Tangent bounds for a 3D quantum dot with 12 electrons (11 up, 1 down) at coupling 4

In the 3D continuum and in oscillator units, 12 electrons (11 up, 1 down) have H = Σ (pᵢ² + rᵢ²)/2 + Σ 4/rᵢⱼ, with 66 pairs. Bound the lowest energy E.

Final and intermediate bounds are rounded outwards (lower ones down, upper ones up), with their coefficients rounded in the safe direction. Gaps come from the printed bounds.

1. No repulsion. The shells hold 1, 3, 6, 1 up and 1 down, with 18 quanta in all, so E ≥ 18 + 18 = 36.

2. One tangent. 1/r is convex in r², so 1/r ≥ 3/(2d) − r²/(2d³) for any d > 0, which leaves a solvable oscillator. The sum of rᵢⱼ² is the particle number times the sum of squared distances from the centre of mass, so only the relative modes soften, to a frequency Ω. Here Ω² = 1 − 48/d³ and the constant is 396/d. Filling shells, the relative modes give at least (69/2)Ω. At and near the optimized d:
d = 3.9: Ω = √(1 − 48/3.9³) ≥ 0.4368 and E ≥ 3/2 + (69/2)·0.4368 + 396/3.9 ≥ 118.10
d = 4.8: Ω = √(1 − 48/4.8³) ≥ 0.7523 and E ≥ 3/2 + (69/2)·0.7523 + 396/4.8 ≥ 109.95

3. A tangent for each kind of pair. Take d = 3.7 for the eleven ↑↓ pairs and 3.9 for the 55 ↑↑ pairs.
The ↑ and ↓ clouds oscillate against each other at √(1 − 48/3.7³) ≥ 0.2288.
Within ↑ there are at least 33 quanta with zero-point motion, at √(1 − 44/3.9³ − 4/3.7³) ≥ 0.4234.
E ≥ 3/2 + (3/2)·0.2288 + 33·0.4234 + 66/3.7 + 330/3.9 ≥ 118.26.

4. Onsager's smearing. Smear each electron over a ball of radius 0.44R, which can only lower the repulsion, and add an opposite ball of charge 12 and radius R at their centre of mass. The field's energy is positive, a ball's own is 0.6Q²/radius, and the big one's potential at a distance s is at least 12(3R² − s²)/(2R³). So Σ 1/rᵢⱼ ≥ C/R − Σ rᵢⱼ²/(2R³), with C = 1.5·12² − 0.3·12²·0.44² − 0.6·12² − 0.6·12/0.44 ≥ 104.8, where step 2 had 99.
R = 3.85: Ω = √(1 − 48/3.85³) ≥ 0.3985 and E ≥ 3/2 + (69/2)·0.3985 + 419.2/3.85 ≥ 124.13

5. A determinant. Fill the unit oscillator's orbitals, labelled by Cartesian quanta: (0,0,0) (1,0,0) (0,1,0) (0,0,1) (2,0,0) (1,1,0) (1,0,1) (0,2,0) (0,1,1) (0,0,2) (1,1,1) for spin up; (0,0,0) for spin down. The pair distribution follows from the form factors ⟨a|e^(ik·r)|b⟩, quoted without e^(−x/2), where x = k²/2. Each mode contributes the Laguerre polynomial Lₙ(y) on the diagonal, and the squared modulus (m!/n!)y^(n−m)[Lₘ^(n−m)(y)]² between m < n quanta, with y half the square of that component of k.
Averaged over directions, the square of the diagonal form factors' sum is 144 − 144x + 52.8x² − 302x³/35 + 257x⁴/420 − 17x⁵/1155 + x⁶/5005.
Exchange removes the sum of all squared moduli, 11 + 5.2x² − 29x³/35 + 31x⁴/140 + x⁵/231 + x⁶/5005 (spin up) and 1 (spin down).
Halving the rest, Σ⟨e^(ik·rᵢⱼ)⟩ = (66 − 72x + 23.8x² − 3.9x³ + 41x⁴/210 − x⁵/105)e^(−x). By Fourier transformation, xʲe^(−x) adds to ⟨rˢ⟩ the Gaussian's value times (−s/2)(1 − s/2)…(j − 1 − s/2).
In Σ⟨1/rᵢⱼ⟩ the powers of x count as 1, 1/2, 3/4, 15/8, … times √(2/π), which gives (66 − 36 + 17.85 − 117/16 + 41/32 − 9/32)·√(2/π) ≤ 33.143.
No particle can lose a quantum, so the centre of mass is in its ground state, and the relative motion has the oscillator energy 18 + 33/2 = 69/2, half of it kinetic.

6. The upper bound. Stretching only the relative coordinates by t gives ⟨H⟩ ≤ 3/2 + 69/(4t²) + 69t²/4 + 132.58/t. At t = 1.64, E ≤ 135.16.

Result: 124.13 ≤ E ≤ 135.16. Relative to the trial energy's rise above step 1, 99.16, the gaps are 17.2% (one tangent), 17.0% (tangents by spin) and 11.1% (Onsager). The trial state's pairs have an rms distance of 1.64·√(12·(69/2)/66) ≈ 4.11 and a mean 1/r of 0.306, where step 2's tangent at d = 3.9 credits them with 0.242.

The smearing and the same determinant at other couplings, with gaps relative to the upper bound's rise above 36:
Coupling 0.8: 57.322 ≤ 3/2 + (69/2)·√(1 − 9.6/2.8³) + 83.84/2.8 ≤ E ≤ 3/2 + (69/4)(1.17² + 1/1.17²) + 26.5144/1.17 ≤ 60.377, a gap of 12.5%
Coupling 2.4: 93.31 ≤ 3/2 + (69/2)·√(1 − 28.8/3.4³) + 251.52/3.4 ≤ E ≤ 3/2 + (69/4)(1.44² + 1/1.44²) + 79.5432/1.44 ≤ 100.83, a gap of 11.6%
Coupling 6: 158.33 ≤ 3/2 + (69/2)·√(1 − 72/4.3³) + 628.8/4.3 ≤ E ≤ 3/2 + (69/4)(1.85² + 1/1.85²) + 198.858/1.85 ≤ 173.07, a gap of 10.8%
Coupling 10: 218.09 ≤ 3/2 + (69/2)·√(1 − 120/5.03³) + 1048/5.03 ≤ E ≤ 3/2 + (69/4)(2.16² + 1/2.16²) + 331.43/2.16 ≤ 239.12, a gap of 10.4%
Coupling 20: 341.4 ≤ 3/2 + (69/2)·√(1 − 240/6.26³) + 2096/6.26 ≤ E ≤ 3/2 + (69/4)(2.7² + 1/2.7²) + 662.86/2.7 ≤ 375.2, a gap of 10.0%